A ground-state bootstrap for a spin-½ chain of period two with XX, XZ and YY terms

Each cell n ∈ ℤ has two spins ½, with Pauli matrices (Xₙ, Yₙ, Zₙ) and (X′ₙ, Y′ₙ, Z′ₙ), and

H = Σₙ [−X′ₙXₙ₊₁ + 0.5 XₙZ′ₙ − 0.5 YₙY′ₙ].

Without a trial state, bound ⟨ZₙXₙ₊₁⟩ and the energy per cell, e, in every translation-invariant ground state.

Bounds are rounded outwards (lower ones down, upper ones up). Widths and percentages come from the printed bounds.

A ground state is stationary and no local operator A can lower its energy, so ⟨[H, A]⟩ = 0 and ⟨A†[H, A]⟩ ≥ 0. For example,

[H, Xₙ] = 2i(0.5ZₙY′ₙ),
[H, Zₙ] = 2i(X′ₙ₋₁Yₙ − 0.5XₙY′ₙ − 0.5YₙZ′ₙ),
[H, X′ₙ] = 2i(0.5XₙY′ₙ + 0.5YₙZ′ₙ),
[H, Z′ₙ] = 2i(−0.5YₙX′ₙ + Y′ₙXₙ₊₁).

A semidefinite program over locally translation-invariant density matrices on four spins (ordered 1, 1′, 2, …) gives only ⟨ZₙXₙ₊₁⟩ ≥ −1. Each line adds one equation, or the real part of one inequality, rescaled and with its strings translated to the origin. It was picked for its gain and brevity, from up to 12 violated ones tried at that step. Its value at the previous optimum and the program's new bound follow. Any last steps that gained almost nothing are left out.
- A = Z′₁ − iY′₁X₂: ⟨X₁Z′₁ − 2Y₁Y′₁ − 4X′₁X₂⟩ ≤ −4 (was 0.00), and now ⟨ZₙXₙ₊₁⟩ ≥ −0.689.
- A = X₁Y′₁X₂: ⟨2X₁Z′₁ + X′₁X₂ − Z₁X₂ − X₁Y′₁Z₂Y′₂⟩ = 0 (was 0.49), and now ⟨ZₙXₙ₊₁⟩ ≥ −0.637.
- A = X′₁Y₂X′₂: ⟨2Z₁X′₁ − X′₁Z′₂ − X₁Y′₁Y₂X′₂ − Y₁Z′₁Y₂X′₂⟩ = 0 (was −0.04), and now ⟨ZₙXₙ₊₁⟩ ≥ −0.633.

Starting afresh from ⟨ZₙXₙ₊₁⟩ ≤ 1:
- A = Z′₁ − iY′₁X₂: ⟨X₁Z′₁ − 2Y₁Y′₁ − 4X′₁X₂⟩ ≤ −4 (was 0.00), and now ⟨ZₙXₙ₊₁⟩ ≤ 0.569.
- A = Y′₁ + 2iX₁X′₁: ⟨5X₁Z′₁ − 2X′₁X₂⟩ ≤ −4 (was −3.20), and now ⟨ZₙXₙ₊₁⟩ ≤ 0.408.
- A = X′₁Y₂X′₂: ⟨2Z₁X′₁ − X′₁Z′₂ − X₁Y′₁Y₂X′₂ − Y₁Z′₁Y₂X′₂⟩ = 0 (was 0.75), and now ⟨ZₙXₙ₊₁⟩ ≤ 0.288.

Starting afresh from e ≤ 1.341:
- A = Z₁ − 2X′₁ + 2iX₁Y′₁: ⟨13X₁Z′₁ − 13Y₁Y′₁ − 12Z₁X′₁ − 10X′₁X₂⟩ ≤ −12 (was 32.97), and now e ≤ 0.001.
- A = Z′₁ − iY′₁X₂: ⟨X₁Z′₁ − 2Y₁Y′₁ − 4X′₁X₂⟩ ≤ −4 (was 0.01), and now e ≤ −0.910.
- A = Y′₁ + 2iX₁X′₁: ⟨5X₁Z′₁ − 2X′₁X₂⟩ ≤ −4 (was 0.10), and now e ≤ −1.110.

The state may be averaged over complex conjugation and over the Pauli strings that commute with H, which settles many equations. With the remaining ones that fit the window (for single strings A within it), and the inequalities of all A on k adjacent spins, the bounds are as follows. Widths are those of e, relative to the estimate |e| ≈ 1.32757 from the trial state below.

spins | k | equations | ⟨ZₙXₙ₊₁⟩ | e | width / |e| | time
3 | 1 | 0 | −1 to 1 | −1.415 to 0.001 | 107% | 0.05 s
4 | 2 | 2 | −0.611 to 0.153 | −1.341 to −1.146 | 15% | 0.09 s
5 | 3 | 5 | −0.456 to −0.298 | −1.329 to −1.287 | 3.2% | 0.2 s
6 | 4 | 24 | −0.452 to −0.436 (unconverged) | −1.3314 to −1.3253 (unconverged) | 0.46% | 1 s
7 | 4 | 52 | −0.4520 to −0.4473 (unconverged) | −1.3281 to −1.3264 (unconverged) | 0.13% | 5 s

A matrix-product state of bond dimension 16 has ⟨ZₙXₙ₊₁⟩ = −0.4488 and proves e ≤ −1.32757. On seven spins:

conditions | ⟨ZₙXₙ₊₁⟩
equations only | −0.480 to 0.480
equations, k = 1 | −0.470 to 0.480
equations, k = 2 | −0.452 to −0.102
equations, k = 3 | −0.450 to −0.362
equations, k = 4 | −0.4520 to −0.4473 (unconverged)
e ≤ −1.32757 only | −0.454 to −0.441
equations, k = 4, e ≤ −1.32757 | −0.4505 to −0.4473 (unconverged)

Without a trial state, the best bounds are −0.450 ≤ ⟨ZₙXₙ₊₁⟩ ≤ −0.4473 and −1.3281 ≤ e ≤ −1.3264. They come from the first table's row for seven spins, except for the lower bound on ⟨ZₙXₙ₊₁⟩, from the second table's row “equations, k = 3”. The programs' certificates are not printed.